Flux 0 or π in the Hubbard model on a chain with triangles and four sites per cell

Spin-½ electrons move on an infinite one-dimensional lattice with sites A, B, C and D in each cell. Each cell's bonds, with the far end's cell offset in brackets, are of three types:
  α: A–C, A–D, C–A(1), D–A(1)
  β: B–C, B–D
  γ: C–D
Coordination numbers are 4 for A, C and D, and 2 for B.

  H = −Σ_bonds t T_ij + Σ_sites U d_i,

with T_ij = Σ_σ (c†_iσ c_jσ + h.c.), n_i = n_i↑ + n_i↓ and d_i = n_i↑ n_i↓. Here t = 1 and U = 6. In a second model t has the opposite sign on C–D, in every cell. Which has the lower ground-state energy per site e, at n = 1/4, 1/2, 1, 5/4 and 3/2 electrons per site?

Bounds are rounded outwards (lower ones down, upper ones up). Gaps come from the printed numbers.

Only the product of signs around a ring matters. The mean diagonal element of the k-th power of the matrix −t_ij sums closed walks of k steps. For k = 2 to 5 it is 3.5, −4.5, 28.5 and −62.5 in the first model, and 3.5, 4.5, 28.5 and 62.5 in the second, so rings of three sites tell them apart.

Lower bounds come from Anderson's argument. In a symmetry-averaged state equivalent terms have equal means, so one cell of H − μ Σ n_i has the same mean as any cluster operator h with the same total coefficient for each type of term. That mean is at least the lowest level of h over all particle numbers. The equivalent sites are C ~ D. In the second model the symmetries may change signs of c, so within a type a hopping on a reversed bond counts with a minus sign. The coefficients are optimized on the sites A0 B0 C0 D0, and then on A0 B0 C0 D0 A1 B1 C1 D1, there with T_ij and S_i·S_j allowed on further pairs (S_i the spin at i), in 10 s a point. Sites are named by position, so B1 is site B of cell 1. Upper bounds are from matrix-product states of bond dimension up to 56. The gap between the two is given relative to the energy that the upper bound gains over uncorrelated sites, filled at random so as to minimize just the on-site terms.

For the first model at n = 1, with sites numbered from 1 as listed, the coefficients on four sites, at μ = 2.21, round to
  h = −4(T_13 + T_14)/2 − 2(T_23 + T_24)/2 − T_34 + 6 d_1 + 6 d_2 + 12(d_3 + d_4)/2 − 2.21 n_1 − 2.21 n_2 − 4.42(n_3 + n_4)/2.
With 0, 1, 2, … electrons the lowest levels are about 0.00, −5.91, −10.68, −12.328, −12.332, −9.54, −5.68, −0.17, 6.32. The proved minimum gives e ≥ [−12.3324 + 2.21 × 4]/4 ≥ −0.874.

For the second, the coefficients on four sites, at μ = 1, round to
  h = −4(T_13 + T_14)/2 − 2(T_23 + T_24)/2 + T_34 + 6 d_1 + 6 d_2 + 12(d_3 + d_4)/2 − n_1 − n_2 − 2(n_3 + n_4)/2.
The levels are about 0.00, −3.70, −6.42, −7.493, −7.492, −4.70, −0.26, 7.30, 16.00. The proved minimum gives e ≥ [−7.4928 + 1 × 4]/4 ≥ −0.874.

The table's other lower bounds, including all those on 8 sites, come from separate certificates that are not shown. Unless stated otherwise, what follows uses the better lower bound in each row.
n | model | lower bound, 4 sites | lower bound, 8 sites | upper bound | uncorrelated sites | gap
1/4 | first | −0.926 | −0.864 | −0.806 | 0 | 7.2%
1/4 | second | −0.676 | −0.619 | −0.563 | 0 | 9.9%
1/2 | first | −1.566 | −1.254 | −1.222 | 0 | 2.6%
1/2 | second | −1.107 | −0.835 | −0.802 | 0 | 4.1%
1 | first | −0.874 | −0.558 | −0.519 | 0 | 7.5%
1 | second | −0.874 | −0.558 | −0.519 | 0 | 7.5%
5/4 | first | 0.376 | 0.623 | 0.659 | 1.500 | 4.3%
5/4 | second | 0.075 | 0.414 | 0.458 | 1.500 | 4.2%
3/2 | first | 1.893 | 2.165 | 2.198 | 3.000 | 4.1%
3/2 | second | 1.434 | 1.746 | 1.778 | 3.000 | 2.6%

The second energy minus the first lies, at
  n = 1/4: between −0.619 + 0.806 = 0.187 and −0.563 + 0.864 = 0.301, so the first model is lower.
  n = 1/2: between −0.835 + 1.222 = 0.387 and −0.802 + 1.254 = 0.452, so the first model is lower.
  n = 1: between −0.558 + 0.519 = −0.039 and −0.519 + 0.558 = 0.039, so these bounds do not decide. The energies are in fact equal: up to signs of c the second model reverses every t, and so does particle–hole conjugation.
  n = 5/4: between 0.414 − 0.659 = −0.245 and 0.458 − 0.623 = −0.165, so the second model is lower.
  n = 3/2: between 1.746 − 2.198 = −0.452 and 1.778 − 2.165 = −0.387, so the second model is lower.
The 4-site bounds already decide n = 1/4, 1/2 and 3/2. By continuity the two energies cross between n = 1/2 and 5/4.